SU(2) electrons at fillings 2/5, 9/10 and 5/3 of the n = 1 Landau level, with Rytova–Keldysh screening

Electrons with two degenerate flavours on the infinite plane are confined to the n = 1 Landau level, with ν particles per flux quantum. Lengths are in magnetic lengths ℓ, and energies in e²/ℓ. The sheet is polarizable, with screening length 0.4. The pair potential is v(r) = ∫₀^∞ exp(−z) dz/√(r² + 0.16z²), with transform v̂(k) = 2π/(k(1 + 0.4k)). The level's form factor is F = 1 − (1/2)x, with x = k². We bound ε, the least interaction energy per particle less the uniform mean field, over all flavour states, in this projected model.

Bounds are rounded outwards: lower ones and their terms down, and upper ones (the trial states' energies) up. Gaps and percentages come from the printed numbers.

The guiding centres Rⱼ have a structure factor s = ⟨|Σⱼ exp(ik·Rⱼ)|²⟩/N ≥ 0, averaged over angles and without the mean density's peak. Write x = k² and [f] = ∫s f exp(−x/2) dx. A particle has on average aₘ = 2ν − 2(−1)ᵐ + [Lₘ] ≥ 0 partners of relative angular momentum m, with Laguerre's Lₘ(x). Swapping a pair's flavours gives −(−1)ᵐ, so the SU(2) generators' structure factor, also nonnegative, has moments [Lₘ]′ = 3 − (3/2)aₘ for even m and −3 + (1/2)aₘ for odd m. Pairs of holes can't be negative in number either, so aₘ ≥ 12 − 12/ν for odd m and 4 − 4/ν for even m. With U = (1 − (1/2)x)² v̂/(4π), ε = ε₀ + [U]/2, where ε₀ = −½∫U exp(−x/2) dx = −0.35629, rounded down. Since s ≥ 0, any W ≤ U has [W] ≤ [U], and any Y ≥ 0 has [Y] ≥ 0. A certificate is a W whose moment the constraints bound from below. Interval arithmetic proves each inequality for all x > 0.

ν = 2/5.
W = 0.049L₀ + 0.047L₂ + 0.009L₃ = 0.105 − 0.121x + 0.074x²/2 − 0.009x³/6 ≤ U

x | 0.5 | 1 | 2.2 | 4 | 9.1 | 15
U | 0.3101 | 0.0893 | 0.0021 | 0.1389 | 0.9466 | 2.140
W | 0.0536 | 0.0195 | 0.0019 | 0.1170 | 0.9375 | 1.553

So [W] = 0.174 − 0.21ν + 0.049a₀ + 0.047a₂ + 0.009a₃, and ε ≥ −0.35629 + 0.04500 = −0.31129.

ν = 9/10.
W = 0.02576L₀ + 0.02597L₂ + 0.00028L₅ = 0.05201 − 0.05334x + 0.02877x²/2 − 0.0028x³/6 + 0.0014x⁴/24 − 0.00028x⁵/120 ≤ U

x | 0.5 | 1 | 2 | 4 | 7 | 10 | 16.7
U | 0.3101 | 0.0893 | 0 | 0.1389 | 0.5738 | 1.117 | 2.509
W | 0.0289 | 0.0126 | −5×10⁻⁶ | 0.0515 | 0.3243 | 0.8404 | 2.506

So [W] = 0.1029 − 0.10402ν + 0.02576a₀ + 0.02597a₂ + 0.00028a₅, and ε ≥ −0.35629 + 0.00464 = −0.35165.

ν = 5/3.
W = 0.04955L₀ + 0.0475L₂ + 0.0092L₃ = 0.10625 − 0.1226x + 0.0751x²/2 − 0.0092x³/6 ≤ U
Y = 0.0001L₀ ≥ 0

x | 0.5 | 1 | 2.2 | 4 | 8.7 | 15
U | 0.3101 | 0.0893 | 0.0021 | 0.1389 | 0.8727 | 2.140
W | 0.0541 | 0.0197 | 0.0019 | 0.1185 | 0.8721 | 1.541
Y | 0.0001 | 0.0001 | 0.0001 | 0.0001 | 0.0001 | 0.0001

So [W] − [Y]′ ≥ 0.02091 + 0.0497(a₀ − 8/5) + 0.0475(a₂ − 8/5) + 0.0092(a₃ − 24/5), and ε ≥ −0.35629 + 0.01045 = −0.34584.

Upper bounds come from Hartree–Fock states with full flavours and one partly filled. Uniform occupation f of a flavour gives its particles fε₀.

State | ν = 2/5 | ν = 9/10 | ν = 5/3
uniform occupation | −0.1425 | −0.3206 | −0.3087
stripes | −0.2703 (period 5.1) | −0.3361 (period 6.9) | −0.3366 (period 5.1)
triangular Wigner crystal | −0.2743 | −0.3400 (of holes) | −0.3390 (of holes)
triangular crystal of 2-particle bubbles | −0.2787 | −0.3295 (of holes) | −0.3383 (of holes)
triangular crystal of 3-particle bubbles | −0.2636 | – | −0.3328 (of holes)

Optimized lower bounds follow, first from the pair constraints up to a given m, and last with one group of them left out.

Constraints | ν = 2/5 | ν = 9/10 | ν = 5/3 | Time
s ≥ 0 alone | −0.3563 | −0.3563 | −0.3563 | –
m ≤ 1 | −0.3563 | −0.3563 | −0.3563 | 0.05 s
m ≤ 3 | −0.3108 | −0.3537 | −0.3458 | 0.08 s
m ≤ 5 | −0.3105 | −0.3517 | −0.3457 | 0.1 s
m ≤ 7 | −0.3103 | −0.3517 | −0.3456 | 0.1 s
m ≤ 11 | −0.3103 | −0.3517 | −0.3456 | 0.3 s
m ≤ 15 | −0.3102 | −0.3517 | −0.3456 | 0.2 s
m ≤ 19 | −0.3102 | −0.3517 | −0.3456 | 0.3 s
m ≤ 19 without aₘ ≥ 0 | −0.3563 | −0.3563 | −0.3456 | –
m ≤ 19 without the flavour channel | −0.3102 | −0.3517 | −0.3456 | –
m ≤ 19 without hole pairs | – | – | −0.3563 | –

With gaps relative to the best trial energy:
At ν = 2/5, −0.3102 ≤ ε ≤ −0.2787 (11%); at maximal polarization, the pair constraints of the one partly filled flavour give ε ≥ −0.3100.
At ν = 9/10, −0.35165 ≤ ε ≤ −0.3400 (3.4%); at maximal polarization, the pair constraints of the one partly filled flavour give ε ≥ −0.3407.
At ν = 5/3, −0.3456 ≤ ε ≤ −0.3390 (1.9%); at maximal polarization, the pair constraints of the one partly filled flavour give ε ≥ −0.3455.

The first amplitudes at the relaxations' optima are uncertified, and 0 means under 0.0005.

m | 0 | 1 | 2 | 3 | 4 | 5 | 6 | 7
pseudopotential Vₘ | 0.531 | 0.397 | 0.388 | 0.303 | 0.258 | 0.229 | 0.208 | 0.192
ν = 2/5: aₘ with pair constraints | 0 | 0.61 | 0 | 0 | 0 | 5.02 | 1.54 | 0
in the best trial state | 0 | 1.14 | 0 | 0.86 | 0 | 1.67 | 0 | 2.07
ν = 9/10: aₘ with pair constraints | 0 | 3.55 | 0 | 2.24 | 3.17 | 0 | 1.30 | 5.66
in the best trial state | 0 | 3.56 | 0 | 3.56 | 0 | 3.56 | 0 | 3.56
ν = 5/3: aₘ with pair constraints | 1.60 | 4.83 | 1.60 | 4.80 | 1.60 | 5.62 | 2.03 | 4.80